Local energies for the quantum Fredrickson–Andersen model on two triangles that share a side

The bonds ⟨ij⟩ are 1–2, 1–3, 2–3, 2–4, 3–4. Each site is 0 or 1 (excited, at energy δ), and at least one is excited. A site flips with amplitude −g times its number of excited neighbours. Enclose the lowest eigenvalue E₀ for
  (a) g = 1; δ = −4
  (b) g = 1; δ = 6
  (c) g = 1 on sites 1, 4 and 3 elsewhere; δ = 3 on sites 1, 4 and 1 elsewhere

Bounds are rounded outwards (lower ones down, upper ones up). Percentages come from the rounded numbers as printed.

(a) No off-diagonal element is positive, so by Perron–Frobenius some ground state is nonnegative and has every symmetry. Up to the site permutations (1 4) and (2 3), the amplitudes (with their weights) are ψ₁ on 1000 (2), ψ₂ on 0100 (2), ψ₃ on 1100 (4), ψ₄ on 1001 (1), ψ₅ on 0110 (1), ψ₆ on 1110 (2), ψ₇ on 1101 (2), ψ₈ on 1111 (1). The weight w counts the configurations that share an amplitude. H is symmetric for the squared norm Σ wψ², and ⟨H⟩ = Σ wψ(Hψ)/Σ wψ². On the amplitudes, H acts as
  (Hψ)₁ = −4ψ₁ − 2ψ₃
  (Hψ)₂ = −4ψ₂ − 2ψ₃ − ψ₅
  (Hψ)₃ = −ψ₁ − ψ₂ − 8ψ₃ − 2ψ₆ − ψ₇
  (Hψ)₄ = −8ψ₄ − 4ψ₇
  (Hψ)₅ = −2ψ₂ − 8ψ₅ − 4ψ₆
  (Hψ)₆ = −4ψ₃ − 2ψ₅ − 12ψ₆ − 2ψ₈
  (Hψ)₇ = −2ψ₃ − 2ψ₄ − 12ψ₇ − 3ψ₈
  (Hψ)₈ = −4ψ₆ − 6ψ₇ − 16ψ₈
The row sums are −6, −7, −13, −12, −14, −20, −19, −26, so E₀ ≥ −26 (Gershgorin).

For any positive ψ, the lowest level is a weighted average of the entry-by-entry ratios Hψ/ψ, as the overlap of ψ with that nonnegative ground state shows. So the least ratio is a lower bound (Barta), while ⟨H⟩ is an upper bound. ψ = (1, 1, 1, 1, 1, 2, 2, 4) gives Hψ = (−6, −7, −16, −16, −18, −38, −40, −84), with ratios −6, −7, −16, −16, −18, −19, −20, −21. The least gives E₀ ≥ −21, and ⟨H⟩ = (−12 − 14 − 64 − 16 − 18 − 152 − 160 − 336)/(2 + 2 + 4 + 1 + 1 + 8 + 8 + 16) = −386/21 ≤ −18.3809.

ψ = (1, 1, 2, 3, 3, 7, 8, 18) gives Hψ = (−8, −11, −40, −56, −54, −134, −160, −364), with ratios of about −8, −11, −20, −18.67, −18, −19.14, −20, −20.22. The least gives E₀ ≥ −182/9 ≥ −20.2223, and ⟨H⟩ = (−16 − 22 − 320 − 168 − 162 − 1876 − 2560 − 6552)/(2 + 2 + 16 + 9 + 9 + 98 + 128 + 324) = −139/7 ≤ −19.8571.

Hence −20.2223 ≤ E₀ ≤ −19.8571, a gap of 9.5% of the trial energy's depth below the best unsymmetrized configuration (at −16). Numerically (uncertified) E₀ ≈ −19.9416, so the lower bound has 77% of the slack.

(b) Now
  (Hψ)₁ = 6ψ₁ − 2ψ₃
  (Hψ)₂ = 6ψ₂ − 2ψ₃ − ψ₅
  (Hψ)₃ = −ψ₁ − ψ₂ + 12ψ₃ − 2ψ₆ − ψ₇
  (Hψ)₄ = 12ψ₄ − 4ψ₇
  (Hψ)₅ = −2ψ₂ + 12ψ₅ − 4ψ₆
  (Hψ)₆ = −4ψ₃ − 2ψ₅ + 18ψ₆ − 2ψ₈
  (Hψ)₇ = −2ψ₃ − 2ψ₄ + 18ψ₇ − 3ψ₈
  (Hψ)₈ = −4ψ₆ − 6ψ₇ + 24ψ₈
The row sums are 4, 3, 7, 8, 6, 10, 11, 14, so E₀ ≥ 3.

ψ = (3, 6, 2, 1, 3, 2, 1, 1) gives Hψ = (14, 29, 10, 8, 16, 20, 9, 10), with ratios of about 4.67, 4.83, 5, 8, 5.33, 10, 9, 10. The least gives E₀ ≥ 14/3 ≥ 4.6666, and ⟨H⟩ = (84 + 348 + 80 + 8 + 48 + 80 + 18 + 10)/(18 + 72 + 16 + 1 + 9 + 8 + 2 + 1) = 676/127 ≤ 5.3229.

ψ = (6, 10, 3, 1, 4, 2, 1, 1) gives Hψ = (30, 50, 15, 8, 20, 14, 7, 10), with ratios 5, 5, 5, 8, 5, 7, 7, 10. The least gives E₀ ≥ 5, and ⟨H⟩ = (360 + 1000 + 180 + 8 + 80 + 56 + 14 + 10)/(72 + 200 + 36 + 1 + 16 + 8 + 2 + 1) = 61/12 ≤ 5.0834.

Hence 5 ≤ E₀ ≤ 5.0834, a gap of 9.1% of the trial energy's depth below the best unsymmetrized configuration (at 6). Numerically E₀ ≈ 5.0559, so the lower bound has 67% of the slack.

(c) Now
  (Hψ)₁ = 3ψ₁ − 6ψ₃
  (Hψ)₂ = ψ₂ − 2ψ₃ − 3ψ₅
  (Hψ)₃ = −3ψ₁ − ψ₂ + 4ψ₃ − 6ψ₆ − ψ₇
  (Hψ)₄ = 6ψ₄ − 12ψ₇
  (Hψ)₅ = −6ψ₂ + 2ψ₅ − 4ψ₆
  (Hψ)₆ = −12ψ₃ − 2ψ₅ + 5ψ₆ − 2ψ₈
  (Hψ)₇ = −2ψ₃ − 6ψ₄ + 7ψ₇ − 9ψ₈
  (Hψ)₈ = −4ψ₆ − 18ψ₇ + 8ψ₈
The row sums are −3, −4, −7, −6, −8, −11, −10, −14, so E₀ ≥ −14.

ψ = (1, 1, 2, 4, 2, 3, 5, 6) gives Hψ = (−9, −9, −19, −36, −14, −25, −47, −54), with ratios of about −9, −9, −9.5, −9, −7, −8.33, −9.4, −9. The least gives E₀ ≥ −19/2 = −9.5, and ⟨H⟩ = (−18 − 18 − 152 − 144 − 28 − 150 − 470 − 324)/(2 + 2 + 16 + 16 + 4 + 18 + 50 + 36) = −163/18 ≤ −9.0555.

ψ = (14, 12, 28, 58, 21, 39, 73, 86) gives Hψ = (−126, −107, −249, −528, −186, −355, −667, −782), with ratios of about −9, −8.92, −8.89, −9.10, −8.86, −9.10, −9.14, −9.09. The least gives E₀ ≥ −667/73 ≥ −9.1370, and ⟨H⟩ = (−3528 − 2568 − 27888 − 30624 − 3906 − 27690 − 97382 − 67252)/(392 + 288 + 3136 + 3364 + 441 + 3042 + 10658 + 7396) ≤ −9.0830.

Hence −9.1370 ≤ E₀ ≤ −9.0830, a gap of 0.54% of the trial energy's depth below the best unsymmetrized configuration (at 1). Numerically E₀ ≈ −9.0842, so the lower bound has 98% of the slack.